Moment hierarchy for a compass-type model on the J₁–J₂ face-centred cubic lattice, K = (−1, −0.4, −0.8)

Spins 1/2 with Pauli matrices σ = (X, Y, Z) sit on the infinite J₁–J₂ face-centred cubic lattice. Its 3D cell has two sites (A1, A2), and A1(1,0,0) is A1 shifted by (1,0,0) cells. Each cell's 18 bonds form three symmetry classes:
class 1, K₁ = −1: x-bonds A1–A1(1,0,0), A1–A1(0,1,0), A1–A1(1,−1,0); y-bonds A2–A2(1,0,0), A2–A2(0,1,0), A2–A2(1,−1,0) (first neighbours, making sheets)
class 2, K₂ = −0.4: z-bonds A1–A2, A1–A2(1,0,0), A1–A2(0,1,0), A1–A2(0,0,−1), A1–A2(0,1,−1), A1–A2(−1,1,−1) (first neighbours, making a connected net)
class 3, K₃ = −0.8: z-bonds A1–A2(1,1,0), A1–A2(1,−1,0), A1–A2(−1,1,0), A1–A2(1,0,−1), A1–A2(−1,0,−1), A1–A2(−1,2,−1) (second neighbours, making separate nets)
H = Σ K σᵞᵢσᵞⱼ counts each bond once. Here γ is the bond's own axis. Bound the ground-state energy per site, e.

Bounds and proved ranges are rounded outwards (lower ends down, upper ends up). Gaps and percentages come from the printed numbers.

Let k₁, k₂, k₃ be the means of ⟨σᵞσᵞ⟩ over each class. Then e = −3k₁ − 1.2 k₂ − 2.4 k₃. A symmetry that permutes the bonds' axes permutes X, Y and Z with them, by a rotation that includes time reversal if the permutation is odd. Squares give a first bound. Products are symmetrized, so that anticommuting strings cancel, and a string outside H is bounded by ±1.
Call A1 site 0 and A1(1,0,0), A1(−1,0,0), A1(0,1,0), A1(0,−1,0), A1(1,−1,0), A1(−1,1,0), A2, A2(1,0,0), A2(0,1,0), A2(0,0,−1), A2(0,1,−1), A2(−1,1,−1), A2(1,1,0), A2(1,−1,0), A2(−1,1,0), A2(1,0,−1), A2(−1,0,−1), A2(−1,2,−1) sites 1 to 18, with T₁ = X₀X₁+X₀X₂+X₀X₃+X₀X₄+X₀X₅+X₀X₆, T₂ = Z₀Z₇+Z₀Z₈+Z₀Z₉+Z₀Z₁₀+Z₀Z₁₁+Z₀Z₁₂ and T₃ = Z₀Z₁₃+Z₀Z₁₄+Z₀Z₁₅+Z₀Z₁₆+Z₀Z₁₇+Z₀Z₁₈. For V = −8.47 + T₁ + 0.35 T₂ + 0.71 T₃,
  0 ≤ V² = 71.7409 − 16.94 T₁ − 5.929 T₂ − 12.0274 T₃ + T₁² + 0.7 T₁T₂ + 1.42 T₁T₃ + 0.1225 T₂² + 0.497 T₂T₃ + 0.5041 T₃².
On average T₁ = 6k₁, T₂ = 6k₂, T₃ = 6k₃, T₁² ≤ 24 + 12k₁, T₁T₂ = 0, T₁T₃ = 0, T₂² ≤ 36, T₂T₃ ≤ 36 and T₃² ≤ 36, so −89.64 k₁ − 35.574 k₂ − 72.1644 k₃ ≥ −136.1905.
Multiplying by 0.03326 gives e ≥ −4.5297 + R, with the remainder R = −0.01858 k₁ − 0.01681 k₂ + 0.00019 k₃ (rounded away from zero). Since k₁ ≤ 1, k₂ ≤ 1 and k₃ ≥ −1, R ≥ −0.03558. So e ≥ −4.5653.

Any state bounds e from above. These repeat a unit along the given cell vectors, perhaps with commuting or disjoint gates on top, so that interval arithmetic can evaluate them on the infinite lattice.
optimized unit | repeated by | e ≤
two unentangled spins | (1,0,0) (0,1,0) (0,0,1) | −3.6 + 10⁻⁶
two spins with 18 commuting gates exp(−iθSᶻSᶻ), one a bond, in local axes | (1,0,0) (0,1,0) (0,0,1) | −3.7195
one 16-site cluster | (2,−1,1) (1,2,0) (1,−1,−1) | −3.6688
one 14-site cluster joined by two 4-site and two 3-site gates | (2,0,1) (1,−1,−1) (1,−2,1) | −3.7065

The matrix ⟨P†Q⟩ over any list of operators is positive semidefinite in every state. A ground state averaged over symmetries keeps its energy, so entries can be equated under translations and 24 point operations, and many vanish or coincide by spin symmetries and time reversal. Optimizing over the remaining entries, or moments, is a semidefinite program, whose dual certificate is verified in interval arithmetic. The list is centred on A1, with 1 included, and reach is the sum of an operator's sites' distances from the centre, in bonds. For example, with A1, A1(1,0,0), A2, A2(1,1,0) as sites 0 to 3, the matrix's real part includes
P \ Q | X₀ | X₁ | iY₀Z₂ | iY₀Z₃
X₀ | 1 | k₁ | −k₂ | −k₃
X₁ | k₁ | 1 | 0 | 0
iY₀Z₂ | −k₂ | 0 | 1 | ⟨Z₂Z₃⟩
iY₀Z₃ | −k₃ | 0 | ⟨Z₂Z₃⟩ | 1

rung | operators added (how many) | moments | e ≥ | relative gap to −3.7195 | uncertified k₁, k₂, k₃ | seconds
1 | X, Y, Z to reach 1 (57); H's own bond strings to reach 1 (18) | 17 | −4.4700 | 20% | 0.61, 0.74, 0.74 | <0.1
2 | X, Y, Z to reach 2 (255); H's own bond strings to reach 2 (78) | 185 | −4.4220 | 19% | 0.60, 0.73, 0.73 | 0.2
3 | other Pauli strings on bonds to reach 2 (624) | 737 | −3.7598 | 1.1% | 0.15, 0.92, 0.92 | 1
4 | X, Y, Z to reach 3 (693); H's own bond strings to reach 3 (264); other Pauli strings on bonds to reach 3 (2112) | 3013 | −3.7424 | 0.62% | 0.12, 0.94, 0.94 | 18

Starting from rung 3's −3.7598, each group of operators is either dropped or extended by one shell, and the extensions' gains were used to choose rung 4:
operators | e ≥ if dropped | next reach (how many) | moments | e ≥ if extended
X, Y, Z | −3.8406 | 3 (693) | 845 | −3.7463
H's own bond strings | −3.7598 | 3 (264) | 1445 | −3.7598
other Pauli strings on bonds | −4.4220 | 3 (2112) | 2083 | −3.7469
Dropping other Pauli strings on bonds costs most, 0.6622 or 1643% of that rung's gap. Of the extensions that were run, that of X, Y, Z gains most, 0.0135 or 33% of that rung's gap.

Rung 4 raises the −4.5653 worked out above to −3.7424, with a separate certificate that isn't printed. So −3.7424 ≤ e ≤ −3.7195, which is 0.1195 to 0.1424 below the unentangled state's −3.6. Minimizing and maximizing a mean under rung 3 and e ≤ −3.7195 bounds it too.
symmetry-averaged mean | rung 4, uncertified | best trial state | proved range
k₁ | 0.120 | 0.085 | 0.060 to 0.282
k₂ | 0.938 | 0.962 | 0.789 to 0.983
k₃ | 0.940 | 0.962 | 0.800 to 0.983

At other values of K₃, rung 3 and a state with commuting gates, its repeating unit and angles chosen afresh for each row, give these bounds, beside the rung's uncertified means:
K₃ | e ≥ | e ≤ | relative gap | k₁ | k₂ | k₃
−1.4 | −5.4892 | −5.4761 | 0.24% | 0.07 | 0.98 | 0.98
−1.2 | −4.9038 | −4.8867 | 0.35% | 0.08 | 0.97 | 0.97
−1 | −4.3249 | −4.3005 | 0.57% | 0.10 | 0.95 | 0.96
−0.6 | −3.2413 | −3.1472 | 3.0% | 0.34 | 0.74 | 0.74
−0.4 | −3.0600 | −3.0407 | 0.63% | 0.96 | 0.08 | 0.08
0 | −3.0237 | −3.0200 | 0.12% | 0.99 | 0.04 | 0.002